The best shape of cluster for the spinless t–V model on the kagome bilayer at n = 1/2

Spinless fermions move on an infinite two-dimensional lattice with sites A, B, C, D, E and F in each cell. Each cell's bonds, with the far end's cell offset in brackets, are of two types:
  α: A–B, A–C, B–C, D–E, D–F, E–F, B–A(1,0), E–D(1,0), C–A(0,1), F–D(0,1), B–C(1,−1), E–F(1,−1), with t = 1
  β (between the layers): A–D, B–E, C–F, with t = 2
Each site has five bonds.

  H = Σ_bonds [−t T_ij + V q_i q_j],

with T_ij = c†_i c_j + h.c. and q_i = n_i − ½. Here V = −1. There are n = 1/2 fermions per site, or 3 per cell, and e is the ground-state energy per site.

Which of these clusters of nine sites gives the highest lower bound on e? Sites are named by position, so B10 is site B of cell (1,0).
  (a) A00 B00 A01 B01 D01 E01 A10 C10 D10
  (b) A00 B00 E00 F00 B01 D01 E01 A10 D10
  (c) A01 B01 C01 E01 A02 B02 C10 A11 A12
  (d) A00 B00 C00 E00 F00 A01 B01 B10 C10
  (e) A01 B01 C01 E01 A02 D02 C10 A11 C11
  (f) A00 B00 C00 D00 E00 A01 B01 E01 F10
  (g) A00 B00 C00 D00 E00 F00 A01 B01 D01
  (h) A00 B00 C00 D00 E00 F00 A01 D01 A10
  (i) A01 B01 C01 D01 E01 F01 C10 F10 A11

Bounds are rounded outwards (lower ones down, upper ones up). Gaps come from the printed numbers.

Averaging a ground state over the lattice's symmetries keeps its energy and gives equivalent terms equal means. All sites are equivalent. So if a cluster operator h has the same total coefficient, for each type of term, as one cell of H − μ Σ q_i, then 6e = ⟨h⟩, which is at least the lowest level λ of h over all sectors of particle number. Each bound has its own best μ, and a cluster's means refer to a mixture of the lowest states of h with the right density. A cell has twelve α bonds and three β bonds, so with the sites numbered as listed, equal weights are:
cluster | bonds | shape | weight of a bond (α, β) | of a site
(a) | α 12 27 34 48 56 78, β 35 46 79 | 4-ring, five dangling sites | 2, 1 | 2/3
(b) | α 12 28 34 39 46 67, β 23 57 89 | 4-ring, five dangling sites | 2, 1 | 2/3
(c) | α 12 13 23 27 28 35 56 69 78, β 24 | two triangles, four dangling sites | 4/3, 3 | 2/3
(d) | α 12 13 23 36 45 67 79 89, β 24 35 | triangle, 4-ring, four dangling sites | 3/2, 3/2 | 2/3
(e) | α 12 13 23 27 28 35 78 89, β 24 56 | two triangles, four dangling sites | 3/2, 3/2 | 2/3
(f) | α 12 13 23 36 45 67 89, β 14 25 78 | triangle, 4-ring, four dangling sites | 12/7, 1 | 2/3
(g) | α 12 13 23 37 45 46 56 69 78, β 14 25 36 79 | two triangles, four 4-rings, one dangling site | 4/3, 3/4 | 2/3
(h) | α 12 13 23 29 37 45 46 56 68, β 14 25 36 78 | two triangles, four 4-rings, one dangling site | 4/3, 3/4 | 2/3
(i) | α 12 13 23 27 29 45 46 56 58 79, β 14 25 36 78 | three triangles, four 4-rings | 6/5, 3/4 | 2/3

Upper bounds come from trial states. Uncorrelated sites, filled at random, have energy 0. A Hartree–Fock state in a tripled cell (densities that differ by up to 0.39 on equivalent sites) gives e ≤ −1.0467. Separate strips holding 13/15 of the bonds, in matrix-product states of bond dimension 50, give e ≤ −1.0129. Large domains of trial states with densities 1/3 and 2/3 give e ≤ −1.0677. A gap is the distance from a lower bound to −1.0677, relative to the energy 1.0677 gained over the uncorrelated sites.

Each bound is at its best μ. N lists the particle numbers in one optimal mixture, with uncertified probabilities.
cluster | equal weights | optimized weights | gap | N | seconds
(a) | −1.5541 | −1.4350 | 34% | 4 (0.50), 5 (0.50) | 0.7
(b) | −1.5889 | −1.4287 | 34% | 3 (0.07), 4 (0.43), 5 (0.43), 6 (0.07) | 0.6
(c) | −1.6497 | −1.3361 | 25% | 2 (0.054), 3 (0.374), 4 (0.241), 5 (0.009), 6 (0.038), 7 (0.240), 8 (0.044) | 1
(d) | −1.5433 | −1.3477 | 26% | 3 (0.17), 4 (0.16), 5 (0.66), 6 (0.01) | 1
(e) | −1.5858 | −1.3357 | 25% | 3 (0.478), 4 (0.195), 7 (0.324), others (0.003) | 0.8
(f) | −1.5149 | −1.3497 | 26% | 2 (0.04), 3 (0.36), 4 (0.06), 5 (0.24), 6 (0.19), 7 (0.11) | 0.5
(g) | −1.2925 | −1.2191 | 14% | 3 (0.377), 4 (0.057), 5 (0.358), 6 (0.107), 7 (0.101) | 0.5
(h) | −1.2915 | −1.2155 | 14% | 3 (0.236), 4 (0.344), 5 (0.152), 6 (0.201), 7 (0.064), others (0.003) | 0.6
(i) | −1.2610 | −1.2021 | 13% | 2 (0.06), 3 (0.31), 4 (0.14), 5 (0.14), 6 (0.28), 7 (0.07) | 0.4

Cluster (i) is best either way. Here a cluster with more bonds always gives the better optimized bound. Reweighting helps (c) most, by 0.3136.

The weights of (a), at μ = 0, round to
  h = −0.47 T_27 − 4.19 T_34 − 3.66 T_48 − 2.55 T_56 − 1.13 T_78 − 2.23 T_35 − 3.54 T_46 − 0.23 T_79 − 0.82 q_2 q_7 − 2.77 q_3 q_4 − 5.71 q_4 q_8 − 1.36 q_5 q_6 − 1.34 q_7 q_8 − 0.22 q_3 q_5 − 2.3 q_4 q_6 − 0.48 q_7 q_9.
With 0, 1, 2, … fermions the lowest levels are about −3.75, −8.08, −8.591, −8.610, −8.610, −8.610, −8.610, −8.591, −8.08, −3.75. The proved minimum gives e ≥ −8.6102/6 ≥ −1.4351. A separate certificate, not shown, has less rounded coefficients, and its own minimum over all particle numbers gives −1.4350.

The weights of (h), at μ = −0.21, round to
  h = −1.68 T_12 − 1.67 T_13 − 1.87 T_23 − 0.52 T_29 − 0.86 T_37 − 1.41 T_45 − 1.63 T_46 − 1.59 T_56 − 0.77 T_68 − 1.67 T_14 − 1.91 T_25 − 2.3 T_36 − 0.12 T_78 − 1.26 q_1 q_2 − 1.29 q_1 q_3 − 1.57 q_2 q_3 − q_2 q_9 − 1.68 q_3 q_7 − q_4 q_5 − 1.43 q_4 q_6 − 1.27 q_5 q_6 − 1.5 q_6 q_8 − 0.72 q_1 q_4 − q_2 q_5 − 1.49 q_3 q_6 + 0.21 q_7 q_8 + 0.23 q_1 + 0.19 q_2 + 0.15 q_3 + 0.26 q_4 + 0.29 q_5 + 0.2 q_6 − 0.04 q_8 − 0.02 q_9.
The levels are about −4.38, −7.298, −7.286, −7.294, −7.293, −7.292, −7.292, −7.291, −4.92, −3.12. The proved minimum gives e ≥ −7.2983/6 ≥ −1.2164. A separate certificate with less rounded coefficients gives −1.2155.

For (i), at μ = −0.13, h is the sum over rows of the coefficient times the average of the operators.
operators | equal share | mean at equal shares (uncertified) | optimized coefficient, rounded
T_ij on α bonds, total −12:
  T_12, T_23 | 1/5 | 0.40 | −3.77
  T_13 | 1/10 | 0.24 | −1.06
  T_27 | 1/10 | 0.39 | −1.46
  T_29 | 1/10 | 0.46 | −1.1
  T_45, T_56 | 1/5 | 0.43 | −2.55
  T_46 | 1/10 | 0.21 | −1.01
  T_58 | 1/10 | 0.51 | −0.78
  T_79 | 1/10 | 0.48 | −0.27
T_ij on β bonds, total −6:
  T_14, T_36 | 1/2 | 0.66 | −2.7
  T_25 | 1/4 | 0.26 | −2.95
  T_78 | 1/4 | 0.55 | −0.35
q_i q_j on α bonds, total −12:
  q_1 q_2, q_2 q_3 | 1/5 | −0.03 | −3.72
  q_1 q_3 | 1/10 | 0.01 | −0.51
  q_2 q_7 | 1/10 | −0.02 | −2.12
  q_2 q_9 | 1/10 | −0.01 | −1.46
  q_4 q_5, q_5 q_6 | 1/5 | −0.03 | −1.94
  q_4 q_6 | 1/10 | 0.01 | −0.64
  q_5 q_8 | 1/10 | −0.03 | −1.55
  q_7 q_9 | 1/10 | −0.01 | −0.06
q_i q_j on β bonds, total −3:
  q_1 q_4, q_3 q_6 | 1/2 | −0.09 | −0.67
  q_2 q_5 | 1/4 | −0.004 | −2.14
  q_7 q_8 | 1/4 | −0.04 | −0.19
q_i, total 0.78:
  q_1, q_3 | 2/9 | 0.11 | 0.36
  q_2 | 1/9 | −0.06 | 0.05
  q_4, q_6 | 2/9 | 0.11 | 0.37
  q_5 | 1/9 | −0.02 | 0.22
  q_7 | 1/9 | −0.12 | −0.13
  q_8 | 1/9 | −0.08 | 0
  q_9 | 1/9 | −0.16 | −0.09
The levels are about −4.14, −6.84, −7.219, −7.216, −7.216, −7.211, −7.210, −7.203, −5.28, −3.36. The proved minimum gives e ≥ −7.2192/6 = −1.2032. A separate certificate with less rounded coefficients gives −1.2021. Equal weights let ⟨T_14⟩ exceed ⟨T_25⟩ by 0.40, and the optimum brings both to about 0.48.

The gap 0.1344 of (i) splits among the terms of H by the difference of their uncertified means:
term | coefficient per site | mean in the bound | in the best trial state | part of the gap
T_ij on α bonds | −2 | 0.3661 | 0.2505 | 0.231
T_ij on β bonds | −1 | 0.4840 | 0.5713 | −0.087
q_i q_j on α bonds | −2 | 0.0010 | 0.0118 | −0.022
q_i q_j on β bonds | −0.5 | −0.0323 | −0.0561 | 0.012

Two shapes can share H, each adding its own λ. Pairing (i) with (a), (b), (c), (d), (e), (f), (g) or (h) gains nothing at this precision.

Result: −1.2021 ≤ e ≤ −1.0677, a gap of 13%. The lower bound comes from the separate certificate for cluster (i). The best single-domain mean-field energy found, −1.0467, is too high by 0.0210 to 0.1554.

With V set to zero, the optimized bounds become (a) −1.6060, (b) −1.6088, (c) −1.4143, (d) −1.4890, (e) −1.4143, (f) −1.4647, (g) −1.3084, (h) −1.3084 and (i) −1.2573, so the lead is unchanged.